Ising sawtooth chain, with J₁, J₂, J₃, J₄, J₅ and h

Each cell of an infinite sawtooth chain has spins a and b, each ±1. A prime marks a spin of the previous cell, and a double prime one of the cell before that. The energy is the sum over cells of w = J₁aa′ + J₂(ab + ab′) + J₃aa″ + J₄bb″ + J₅aa′b′ − h(a + b). Bound the least energy per cell, E₀, over all sequences, for (J₁, J₂, J₃, J₄, J₅, h) = (6, 3, 1, 5, −2, 8), (3, 2, 3, −2, −2, 2) and (−2, 3, 2, 2, −2, 2).

Write a cell (a, b) as U = ++, X = +−, Y = −+ or D = −−. A sequence is a walk v → v′ on 16 states, the last two cells, and w(x) is the cost of appending x. For any function u, u(v′) − u(v) telescopes, so E₀ ≥ min [w + u(v′) − u(v)] over all steps. Any cycle's mean cost is an upper bound, and the best u reaches the minimum mean cycle.

For (6, 3, 1, 5, −2, 8), no step is cheaper than appending U to DD, so E₀ ≥ −6 − 1 − 5 − 2 − 16 = −30. Let fₖ(v) = min [w + fₖ₋₁(v′)], with f₀ = 0, be the least cost of k steps from v.

v | w(U) | w(X) | w(Y) | w(D) | f₁ | f₂ | f₃ | f₄ | f₅ | f₆ | f₇ | f₈
UU | 0 | 0 | −6 | 6 | −6 | −14 | −26 | −42 | −50 | −54 | −70 | −86
UX | −2 | −2 | −4 | 8 | −4 | −22 | −34 | −42 | −46 | −62 | −78 | −82
UY | −8 | −8 | 2 | 14 | −8 | −12 | −28 | −44 | −48 | −56 | −72 | −84
UD | −18 | −18 | 12 | 24 | −18 | −32 | −48 | −56 | −60 | −76 | −92 | −96
XU | −10 | 10 | −16 | 16 | −16 | −24 | −28 | −44 | −60 | −64 | −72 | −88
XX | −12 | 8 | −14 | 18 | −14 | −32 | −36 | −44 | −56 | −72 | −80 | −84
XY | −18 | 2 | −8 | 24 | −18 | −22 | −30 | −42 | −58 | −66 | −70 | −86
XD | −28 | −8 | 2 | 34 | −28 | −42 | −50 | −54 | −70 | −86 | −90 | −98
YU | −2 | −2 | −4 | 8 | −4 | −12 | −24 | −40 | −48 | −52 | −68 | −84
YX | −4 | −4 | −2 | 10 | −4 | −20 | −36 | −40 | −48 | −64 | −76 | −84
YY | −10 | −10 | 4 | 16 | −10 | −14 | −30 | −46 | −50 | −58 | −74 | −86
YD | −20 | −20 | 14 | 26 | −20 | −34 | −50 | −58 | −62 | −78 | −94 | −98
DU | −12 | 8 | −14 | 18 | −14 | −22 | −26 | −42 | −58 | −62 | −70 | −86
DX | −14 | 6 | −12 | 20 | −14 | −30 | −38 | −42 | −58 | −74 | −78 | −86
DY | −20 | 0 | −6 | 26 | −20 | −24 | −32 | −44 | −60 | −68 | −72 | −88
DD | −30 | −10 | 4 | 36 | −30 | −44 | −52 | −56 | −72 | −88 | −92 | −100

Cutting the walk into free pieces of k steps gives E₀ ≥ min fₖ/k = −30, −22, −52/3, −29/2, −72/5, −44/3, −94/7, −25/2. Karp's algorithm finds the cycle (UYXXYUDX), which gives E₀ ≤ −21/2, leaving gaps of 42%, 25%, 15%, 8.6%, 8.4%, 9.0%, 6.3%, 4.3%. Gaps are relative to the full range of the energy per cell, from the minimum to the maximum mean cycle, 93/2. Take u = min [fₖ + (21/2)k] over k = 0 to 8. Then no excess Δ = w + u(v′) − u(v) + 21/2 is negative:

v | u | Δ(U) | Δ(X) | Δ(Y) | Δ(D)
UU | −2 | 21/2 | 8 | 9/2 | 0
UX | −9/2 | 11/2 | 2 | 7/2 | 0
UY | −2 | 9/2 | 0 | 21/2 | 6
UD | −37/2 | 11/2 | 0 | 63/2 | 28
XU | −15/2 | 6 | 47/2 | 0 | 31/2
XX | −11 | 2 | 37/2 | 0 | 33/2
XY | −15/2 | 0 | 31/2 | 6 | 43/2
XD | −23 | 0 | 29/2 | 26 | 85/2
YU | 0 | 13/2 | 4 | 9/2 | 0
YX | −9/2 | 7/2 | 0 | 11/2 | 2
YY | −4 | 9/2 | 0 | 29/2 | 10
YD | −41/2 | 11/2 | 0 | 71/2 | 32
DU | −11/2 | 2 | 39/2 | 0 | 31/2
DX | −11 | 0 | 33/2 | 2 | 37/2
DY | −19/2 | 0 | 31/2 | 10 | 51/2
DD | −25 | 0 | 29/2 | 30 | 93/2

Δ vanishes along DX → XU → UY → YX → XX → XY → YU → UD → DX, which repeats (UYXXYUDX), so E₀ = (−2J₁ − 2J₂ − 4J₄ − 2J₅ − h)/4 = −21/2. No other cycle ties. A cheapest fault, …(UYXXYUDX) YUDX (UYXXYUDX)…, pays 2 on DX → XY. Now vary h ≥ 0 alone. As E₀ is concave, certificates at the crossings and limits (not shown) prove the whole table.

a ground state | E₀ | range
(UYDXYYXD) | (h − 42)/4 | 0 ≤ h ≤ 2
(UYXD) | −10 | 2 ≤ h ≤ 6
(UYXXYUDX) | (−34 − h)/4 | 6 ≤ h ≤ 10
(UYXX) | (−12 − h)/2 | 10 ≤ h ≤ 12
(UYX) | (−12 − 2h)/3 | 12 ≤ h ≤ 14
(UUY) | (16 − 4h)/3 | 14 ≤ h ≤ 16
(U) | 16 − 2h | h ≥ 16

For (3, 2, 3, −2, −2, 2), no step is cheaper than appending U to YD, so E₀ ≥ −3 − 3 − 2 − 2 − 4 = −14.

v | w(U) | w(X) | w(Y) | w(D) | f₁ | f₂ | f₃ | f₄
UU | 2 | 6 | −10 | 2 | −10 | −18 | −24 | −28
UX | 2 | 6 | −10 | 2 | −10 | −14 | −24 | −28
UY | 0 | 4 | −8 | 4 | −8 | −14 | −18 | −28
UD | −8 | −4 | 0 | 12 | −8 | −12 | −22 | −26
XU | 6 | 2 | −6 | −2 | −6 | −14 | −20 | −24
XX | 6 | 2 | −6 | −2 | −6 | −10 | −20 | −24
XY | 4 | 0 | −4 | 0 | −4 | −14 | −18 | −28
XD | −4 | −8 | 4 | 8 | −8 | −12 | −18 | −22
YU | −4 | 0 | −4 | 8 | −4 | −14 | −22 | −28
YX | −4 | 0 | −4 | 8 | −4 | −10 | −18 | −24
YY | −6 | −2 | −2 | 10 | −6 | −10 | −20 | −28
YD | −14 | −10 | 6 | 18 | −14 | −18 | −28 | −32
DU | 0 | −4 | 0 | 4 | −4 | −14 | −18 | −28
DX | 0 | −4 | 0 | 4 | −4 | −10 | −14 | −24
DY | −2 | −6 | 2 | 6 | −6 | −10 | −16 | −24
DD | −10 | −14 | 10 | 14 | −14 | −18 | −24 | −28

So E₀ ≥ min fₖ/k = −14, −9, −28/3, −8. Karp's algorithm finds the cycle (UUYY), which gives E₀ ≤ −7, leaving gaps of 33%, 9.5%, 11%, 4.8%. Gaps are relative to the full range, 21. Take u = min [fₖ + 7k] over k = 0 to 4. Then no excess Δ = w + u(v′) − u(v) + 7 is negative:

v | u | Δ(U) | Δ(X) | Δ(Y) | Δ(D)
UU | −4 | 9 | 14 | 0 | 12
UX | −3 | 12 | 16 | 0 | 11
UY | −1 | 7 | 12 | 0 | 5
UD | −1 | 0 | 4 | 8 | 13
XU | 0 | 9 | 6 | 0 | 4
XX | 0 | 13 | 9 | 1 | 4
XY | 0 | 10 | 7 | 3 | 0
XD | −1 | 4 | 0 | 12 | 9
YU | −1 | 0 | 5 | 3 | 15
YX | 0 | 3 | 7 | 3 | 14
YY | 0 | 0 | 5 | 5 | 10
YD | −7 | 0 | 4 | 20 | 25
DU | 0 | 3 | 0 | 6 | 10
DX | 0 | 7 | 3 | 7 | 10
DY | 0 | 4 | 1 | 9 | 6
DD | −7 | 4 | 0 | 24 | 21

Δ vanishes along YY → YU → UU → UY → YY, which repeats (UUYY), so E₀ = J₄ − J₃ − h = −7. The only other such cycle, (UXYD), shares no state with it, so there is no residual entropy. Now vary h ≥ 0 alone.

a ground state | E₀ | range
(UXYD) | −7 | 0 ≤ h ≤ 2
(UUYY) | −5 − h | 2 ≤ h ≤ 9
(UUY) | (−6 − 4h)/3 | 9 ≤ h ≤ 12
(U) | 6 − 2h | h ≥ 12

For (−2, 3, 2, 2, −2, 2), no step is cheaper than appending Y to XY, so E₀ ≥ −2 − 6 − 2 − 2 − 2 = −14.

v | w(U) | w(X) | w(Y) | w(D) | f₁ | f₂ | f₃ | f₄
UU | 2 | −4 | −2 | 4 | −4 | −12 | −18 | −28
UX | 0 | −6 | 0 | 6 | −6 | −14 | −24 | −30
UY | 10 | 4 | −10 | −4 | −10 | −16 | −22 | −28
UD | 0 | −6 | 0 | 6 | −6 | −14 | −20 | −30
XU | −2 | 0 | −6 | 8 | −6 | −16 | −22 | −28
XX | −4 | −2 | −4 | 10 | −4 | −18 | −24 | −30
XY | 6 | 8 | −14 | 0 | −14 | −20 | −26 | −32
XD | −4 | −2 | −4 | 10 | −4 | −14 | −20 | −26
YU | −2 | −8 | 2 | 8 | −8 | −14 | −22 | −32
YX | −4 | −10 | 4 | 10 | −10 | −14 | −28 | −34
YY | 6 | 0 | −6 | 0 | −6 | −12 | −18 | −28
YD | −4 | −10 | 4 | 10 | −10 | −18 | −24 | −34
DU | −6 | −4 | −2 | 12 | −6 | −12 | −18 | −28
DX | −8 | −6 | 0 | 14 | −8 | −14 | −24 | −30
DY | 2 | 4 | −10 | 4 | −10 | −16 | −22 | −28
DD | −8 | −6 | 0 | 14 | −8 | −14 | −20 | −30

So E₀ ≥ min fₖ/k = −14, −10, −28/3, −17/2. Karp's algorithm finds the cycle (UYDX), which gives E₀ ≤ −7, leaving gaps of 33%, 14%, 11%, 7.1%. Gaps are relative to the full range, 21. Take u = min [fₖ + 7k] over k = 0 to 4. Then no excess Δ = w + u(v′) − u(v) + 7 is negative:

v | u | Δ(U) | Δ(X) | Δ(Y) | Δ(D)
UU | 0 | 9 | 0 | 2 | 9
UX | −3 | 8 | 0 | 3 | 16
UY | −3 | 16 | 7 | 0 | 0
UD | −2 | 9 | 0 | 6 | 13
XU | −2 | 7 | 6 | 0 | 15
XX | −4 | 5 | 5 | 0 | 21
XY | −7 | 16 | 15 | 0 | 8
XD | 0 | 3 | 2 | 0 | 15
YU | −4 | 9 | 0 | 10 | 17
YX | −7 | 8 | 0 | 11 | 24
YY | 0 | 9 | 0 | 1 | 1
YD | −6 | 9 | 0 | 14 | 21
DU | 0 | 1 | 0 | 2 | 17
DX | −3 | 0 | 0 | 3 | 24
DY | −3 | 8 | 7 | 0 | 8
DD | −2 | 1 | 0 | 6 | 21

Δ vanishes along DX → XU → UY → YD → DX, which repeats (UYDX), so E₀ = −J₂ − J₃ − J₄ = −7. The only other such cycle, (XXYY), shares no state with it, so there is no residual entropy. Now vary J₅ alone.

a ground state | E₀ | range
(Y) | J₅ − 4 | J₅ ≤ −4
(XXYYD) | (3J₅ − 28)/5 | −4 ≤ J₅ ≤ −7/3
(UYDX) | −7 | −7/3 ≤ J₅ ≤ −1/3
(UYYXX) | (−36 − 3J₅)/5 | −1/3 ≤ J₅ ≤ 3
(UYXX) | −6 − J₅ | J₅ ≥ 3